From density inequalities to an energy bound: Ta⁵⁺

The tantalum ion Ta⁵⁺ has 68 electrons and a fixed nucleus, with H = Σᵢ(−½∇ᵢ² − 73/rᵢ) + W (continuum, nonrelativistic, atomic units), where W sums 1/rᵢⱼ over 2278 pairs. A state with density ρ has kinetic energy T ≥ K∫ρ^(5/3) with K = 2.235 (Lieb–Thirring, with Frank, Hundertmark, Jex and Nam's constant), and ⟨W⟩ ≥ D(ρ) − C∫ρ^(4/3) with C = 1.68 (Lieb–Oxford), where D is the Hartree energy. Use them to bound Ta⁵⁺'s lowest energy E.

Bounds are rounded outwards (lower ones down, upper ones up). Gaps and percentages come from the printed numbers.

The Hartree–Fock determinant [Xe] 4f¹⁴ ¹S gives E ≤ −14795. It has T = 14795 against K∫ρ^(5/3) = 10965, and a repulsion 295 below its Hartree energy against the allowance C∫ρ^(4/3) = 645 (ρ spherically averaged). So Lieb–Thirring gives away 3830, or 26% of T, and Lieb–Oxford 350.

Without W, Lieb–Thirring gives E ≥ −1.471 × 73² × 68^(1/3) ≥ −31996, where the exact shells give −73²(2/2 + 8/8 + 18/18 + 32/32 + 8/50) ≥ −22169. To keep W, use D(ρ) ≥ ∫Vρ − D(σ), which drops D(ρ − σ) ≥ 0. Here σ is a sum of Gaussians of charges q and radii a, with the potential V = Σq erf(r/a)/r. Then E ≥ 68μ − D(σ) + ∫min[Kρ^(5/3) − Cρ^(4/3) − (73/r − V + μ)ρ], minimized over ρ at each point. With (q, a) = (1.7, 0.011), (9.4, 0.051), (25.7, 0.17), (30.3, 0.51) and μ = −4.3, E ≥ −22836. That is still 667 below the bare shells.

Instead, apply Lieb–Thirring only to a share ε of T, just to tame the concave term, and keep the rest exact. As f(ρ) = εKρ^(5/3) − Cρ^(4/3) ≥ −C²ρ/(4εK), that costs about εT + 68C²/(4εK) = 14795ε + 21.5/ε, which suggests ε ≈ 0.038. The full bound is best at ε = 0.037, which leaves 68 electrons in h = −0.4815∇² − 73/r + V − C²/(0.148K), a shift of about 8.53. Then (q, a) = (1.3, 0.012), (5.7, 0.048), (16.3, 0.14), (29.6, 0.4), (15.2, 0.96) gives D(σ) ≤ 5867.66 (the unrounded sum of self-energies near 56.2, 270, 757, 874, 96.0 and cross terms near 169, 170, 109, 23.2, 708, 473, 102, 1285, 288, 488) and, per electron, the lower bounds 1s² −2347.17, 2s² −389.54, 2p⁶ −372.47, 3s² −95.17, 3p⁶ −87.53, 3d¹⁰ −73.49, 4s² −26.53, 4p⁶ −23.44, 4d¹⁰ −17.88, 5s² −12.17, 5p⁶ −11.31, 4f¹⁴ −10.78, so E ≥ −9774.28 − 5867.66 ≥ −15642.

A better line under f is a tangent to its convex envelope g, taken at the local value of σ: f(ρ) ≥ g(σ) + g′(σ)(ρ − σ). For ε = 0.054, g = f above ρ = (C/(2εK))³ = 337, where the determinant has about 18 electrons. Now h = −0.473∇² − 73/r + V + g′(σ), with (q, a) = (0.16, 0.0061), (1.2, 0.014), (5.7, 0.05), (16.3, 0.14), (30.2, 0.4), (14.4, 0.96). The tables give its terms at a few radii (adding V's parts as rounded), and then its filled levels beside the unscreened ones.

r | σ | V | g′(σ)
0.01 | 64800 | 16 + 83 + 127 + 131 + 85 + 17 = 459 | 235
0.03 | 7620 | 5 + 40 + 115 + 129 + 85 + 17 = 391 | 33.8
0.1 | 873 | 2 + 12 + 57 + 112 + 83 + 17 = 283 | −3.03
0.3 | 61.7 | 0.5 + 4.0 + 19.0 + 54.2 + 71.6 + 16.4 = 165.7 | −5.85
1 | 1.15 | 0.2 + 1.2 + 5.7 + 16.3 + 30.2 + 12.4 = 66.0 | −5.85
3 | under 0.001 | 0.05 + 0.40 + 1.90 + 5.43 + 10.07 + 4.80 = 22.65 | −5.85

subshell | electrons | −73²/(1.892n²) | determinant's orbital energy | level ≥
1s | 2 | −2817 | −2299 | −2248.88
2s | 2 | −704 | −383 | −377.78
2p | 6 | −704 | −367 | −363.20
3s | 2 | −313 | −90.8 | −91.48
3p | 6 | −313 | −83.0 | −84.68
3d | 10 | −313 | −68.9 | −71.90
4s | 2 | −176 | −20.8 | −23.68
4p | 6 | −176 | −17.5 | −20.78
4d | 10 | −176 | −11.6 | −15.44
5s | 2 | −113 | −4.76 | −9.56
5p | 6 | −113 | −3.68 | −8.74
4f | 14 | −176 | −3.92 | −8.37

With D(σ) ≤ 5893.72 (the unrounded sum of self-energies near 1.67, 41.0, 259, 757, 910, 86.2 and cross terms near 14.2, 20.4, 21.0, 13.6, 2.71, 149, 157, 102, 20.3, 705, 482, 96.3, 1311, 273, 472) and ∫[σg′(σ) − g(σ)] ≤ 226.43, E ≥ −9357.74 − 5893.72 − 226.43 ≥ −15478. Other shares, with σ refitted, give:

ε | constant shift: E ≥ | tangent: E ≥ | gain
0.01 | −16798 | −16796 | 2
0.03 | −15669 | −15596 | 73
0.1 | −16331 | −15584 | 747
0.2 | −18238 | −15995 | 2243

Evaluating each step in the determinant splits the gap (uncertified):

step | constant, ε = 0.037 | tangent, ε = 0.054
Lieb–Oxford | 350 | 350
Lieb–Thirring on εT | 142 | 207
replacing f by a line | 341 | 117
D(ρ − σ) | 2 | 1
the rest (orbital relaxation, mesh and rounding) | 12 | 8

The pointwise, constant and tangent bounds miss the determinant by 54%, 5.7% and 4.6% of its energy. In the last, Lieb–Oxford causes 51% of the gap. The bound −15478 closes 91% of the bare shells' gap. Onsager's smearing, which needs no share of T, gives the best bound, E ≥ −15080. The pointwise, constant and tangent bounds took 0.6, 1 and 10 seconds, but the constant one started from the σ of Onsager's bound, which took 9.